Is there a complete gap above band 2 of a hexagonal lattice with plane group p6?

An atom in the infinite continuum has H = −∇² + V with

V = [cos x + cos y + cos(x − y)] + 0.3 [cos(3x − y) + cos(2x − 3y) + cos(x + 2y)].

The coordinates are the phases bᵢ·r of the cell's reciprocal basis, so ∇² = ∂x² + ∂x∂y + ∂y², with energies in units of ħ²b₁²/2m. Reciprocal vectors G = (h, j) have integer entries, and |G|² = h² + hj + j². Bound Δ = min E₃(k) − max E₂(k), over the whole Brillouin zone of the primitive cell.

Bounds are rounded outwards (lower ones down, upper ones up), and squared distances are rounded up. Percentages and bounds on Δ come from the printed numbers, unless marked “before rounding” or “by slope”.

Term by term V ≥ −(1×3 + 0.3×3) = −3.9, and subdividing the cell proves V ≥ v = −1.96. Treated as separate oscillators (uncertified), the wells give Δ ≈ 2.2.

well at (in units of π) | per primitive cell | V | curvatures κ | quanta √(2κ) | lowest level
(2/3, 4/3) | 2 | −1.95 | 2.33, 2.33 | 2.16, 2.16 | 0.21

Symmetry and time reversal leave 1/6 of the zone, a triangle with corners Γ = (0, 0), K′ = (2/3, −1/3) and K = (1/3, 1/3), where |k|² ≤ 1/3. Plane waves up to a cutoff give upper bounds. On the rest H(k) ≥ d(G) = (|G| − |k|max)² − 1.96. If every d exceeds 0.4, subtracting Σ V|G⟩⟨G|V/(d − 0.4) over them (Schur) gives a lower matrix, whose levels below 0.4 are lower bounds at every k. Where a coarse search puts the edges, the two matrices give:

G² up to | waves | least d | E₂ at Γ | E₃ at K′
3 | 13 | (√4 − 0.577)² − 1.96 ≈ 0.1 | ≤ −0.007, no lower bound | ≤ 0.306, no lower bound
4 | 19 | (√7 − 0.577)² − 1.96 ≈ 2.3 | [−0.161, −0.107] | [0.192, 0.284]
13 | 55 | (√16 − 0.577)² − 1.96 ≈ 9.8 | [−0.12502, −0.12482] | [0.2480, 0.2492]
27 | 97 | (√28 − 0.577)² − 1.96 ≈ 20.3 | [−0.124948, −0.124943] | [0.248248, 0.248257]

With 97 waves, the symmetry points and corners show that Δ ≤ 0.249 + 0.125 = 0.374:

k | levels for V = 0 | lower bands, roughly | E₂ | E₃
Γ | 0, 1 (×6) | −0.68 | [−0.125, −0.124] | [0.310, 0.311]
M = (1/2, 0) | 1/4 (×2), 3/4 (×2) | −0.56 | [−0.414, −0.413] | [0.275, 0.276]
K′ | 1/3 (×3) | −0.49 | [−0.495, −0.494] | [0.248, 0.249]

In between, use that H(k) − |k|² is affine in k. Cut the domain into six cells and freeze the two lowest states of each centre. Their top Ritz value is at least E₂ and convex in k, so the corners prove E₂ ≤ −0.108:

corners | top Ritz value there
Γ, (1/12, −1/24), (1/12, 1/12) | −0.108, −0.132, −0.161
(1/12, −1/24), (1/6, −1/12), (1/12, 1/12) | −0.134, −0.172, −0.159
(1/12, 1/12), (1/6, −1/12), (1/6, 1/6) | −0.180, −0.135, −0.275
(1/6, −1/12), (1/3, −1/6), (1/6, 1/6) | −0.165, −0.265, −0.224
(1/6, 1/6), (1/3, −1/6), K | −0.287, −0.167, −0.424
(1/3, −1/6), K′, K | −0.256, −0.384, −0.262

For E₃, cut the domain afresh, and in each cell add to the lower matrix a large multiple of the projector on the centre's two lowest states. That has rank two, so the least eigenvalue μ is still at most E₃. For any point c, μ − |k − c|² is concave in k, so its least value at the corners bounds the whole cell. With rounded entries this gives E₃ ≥ 0.204:

corners | μ there | c | squared distance to c | least difference
Γ, (1/3, −1/6), (1/6, 1/6) | 0.238, 0.251, 0.250 | (0.14, 0) | 0.020, 0.033, 0.033 | 0.217
(1/6, 1/6), (1/3, −1/6), (1/3, 1/12) | 0.247, 0.219, 0.271 | (0.28, −0.06) | 0.039, 0.009, 0.032 | 0.208
(1/6, 1/6), (1/3, 1/12), K | 0.276, 0.258, 0.226 | (0.32, 0.28) | 0.054, 0.037, 0.004 | 0.221
(1/3, −1/6), (1/2, 0), (1/3, 1/12) | 0.236, 0.273, 0.256 | (0.35, −0.09) | 0.008, 0.045, 0.028 | 0.228
(1/3, −1/6), K′, (1/2, 0) | 0.267, 0.221, 0.235 | (0.59, −0.19) | 0.061, 0.016, 0.028 | 0.205
(1/3, 1/12), (1/2, 0), K | 0.271, 0.248, 0.212 | (0.38, 0.24) | 0.035, 0.044, 0.007 | 0.204

Conversely, E₂ ≥ −0.124948 at Γ and E₃ ≤ 0.248257 at K, so Δ ≤ 0.373205. The slack is the distance to that, as a share of its size. Now bisect the worst cell repeatedly, each half keeping its parent's bound if that is better. Here the corner values and distances aren't rounded. For comparison, the last column uses only that √(E + 1.96) has slope at most 1 in k, with at least as many cells.

cells | max E₂ ≤ | min E₃ ≥ | Δ ≥ | slack | time | Δ ≥, by slope
1 + 1 | 0.039 | 0.038 | −0.001 | 100% | 11 ms | −1.230
6 + 6 | −0.108 | 0.205 | 0.313 | 16% | 82 ms | −0.491
24 + 24 | −0.1249 | 0.2414 | 0.3663 | 1.9% | 0.3 s | −0.015
24 + 100 | −0.124943 | 0.248248 | 0.373191 | 0.0038% | 1.1 s | 0.221

So 0.373191 ≤ Δ ≤ 0.373205, and the gap is complete. Before rounding, the cutoff's uncertainty in the two levels behind the upper bound makes up nearly all of this interval. Discarding the cells whose bounds rule them out puts the maximum within 0.019 of Γ and the minimum within 0.012 of K, up to symmetry, so the gap is indirect. The oscillator estimate is about 5.9 times the gap.

The same proof at other depths gives:

V scaled by | max E₂ | min E₃ | Δ
0.25 | [0.740, 0.741] | [0.499, 0.500] | [−0.242, −0.240]
0.5 | [0.464, 0.465] | [0.507, 0.508] | [0.042, 0.044]
0.75 | [0.175, 0.176] | [0.406, 0.407] | [0.230, 0.232]
1 | [−0.124948, −0.124943] | [0.248248, 0.248257] | [0.373191, 0.373205]

The gap opens between 0.25 and 0.5 times this depth.